Two coupled potential curves

(a) A particle on the line with two internal states has H = −d²/dx² + [[V₁, C], [C, V₂]] (ħ²/2m = 1), with V₁ = x², V₂ = x² − 6x and C = x/2. Enclose its lowest energy E₀.
(b) As in (a), with V₂ = x² − 6x + 2.

Bounds are rounded outwards (lower ones down, upper ones up). Gaps and percentages come from the rounded numbers as printed.

(a) Each channel obeys −d²/dx² ≥ W′ − W² with a W of its own. So with Uᵢ = Vᵢ + Wᵢ′ − Wᵢ², H ≥ E if U₁ > E and (U₁ − E)(U₂ − E) ≥ C² everywhere.

Take W₁ = W₂ = 2x/3 − 2, and E = −17/2. Then
  U₁ − E = 5x²/9 + 8x/3 + 31/6 = (5/9)(x + 12/5)² + 59/30
  U₂ − E = 5x²/9 − 10x/3 + 31/6
  (U₁ − E)(U₂ − E) − C² = 25x⁴/81 − 10x³/27 − 367x²/108 − 31x/9 + 961/36 = (x − 3)²[(25/81)(x + 12/5)² + 175/216] + (1/8)(x − 5)² + 5/18
so E₀ ≥ −17/2 = −8.5.

Upper bound. Put exp(−a(x − bᵢ)²/2) in channel i, with overlap exp(−a(b₁ − b₂)²/4). For a = 1, b₁ = 3 and b₂ = 3, the channels' energies are 1/2 + 1/2 + 9 = 10 and 1/2 + 1/2 − 9 = −8, and their coupling is 3/2. So E₀ ≤ 1 − √(9² + 9/4) = 1 − 3√37/2 < −8.1241.

So −8.5000 ≤ E₀ ≤ −8.1241, a gap of 38% of the height above the lower adiabatic curve's minimum (1.00). Numerically (uncertified) E₀ ≈ −8.12457. On the same scale the lower bound misses it by 38%, and the upper by 0.047%.

(b) Take W₁ = W₂ = 7x/12 − 11/6, and E = −20/3. Then
  U₁ − E = 95x²/144 + 77x/36 + 35/9 = (95/144)(x + 154/95)² + 819/380
  U₂ − E = 95x²/144 − 139x/36 + 53/9
  (U₁ − E)(U₂ − E) − C² = 9025x⁴/20736 − 2945x³/2592 − 889x²/432 − 196x/81 + 1855/81 = (x − 14/5)²[(9025/20736)(x + 142/95)² + 37/3296] + (343/412)(x − 299/70)²
so E₀ ≥ −20/3 > −6.6667.

For a = 1, b₁ = 3 and b₂ = 3, the channels' energies are 1/2 + 1/2 + 9 = 10 and 1/2 + 1/2 − 7 = −6, and their coupling is 3/2. So E₀ ≤ 2 − √(8² + 9/4) = 2 − √265/2 < −6.1394.

So −6.6667 ≤ E₀ ≤ −6.1394, a gap of 53% of the height above the lower adiabatic curve's minimum (1.00). Numerically (uncertified) E₀ ≈ −6.13995. On the same scale the lower bound misses it by 53%, and the upper by 0.055%.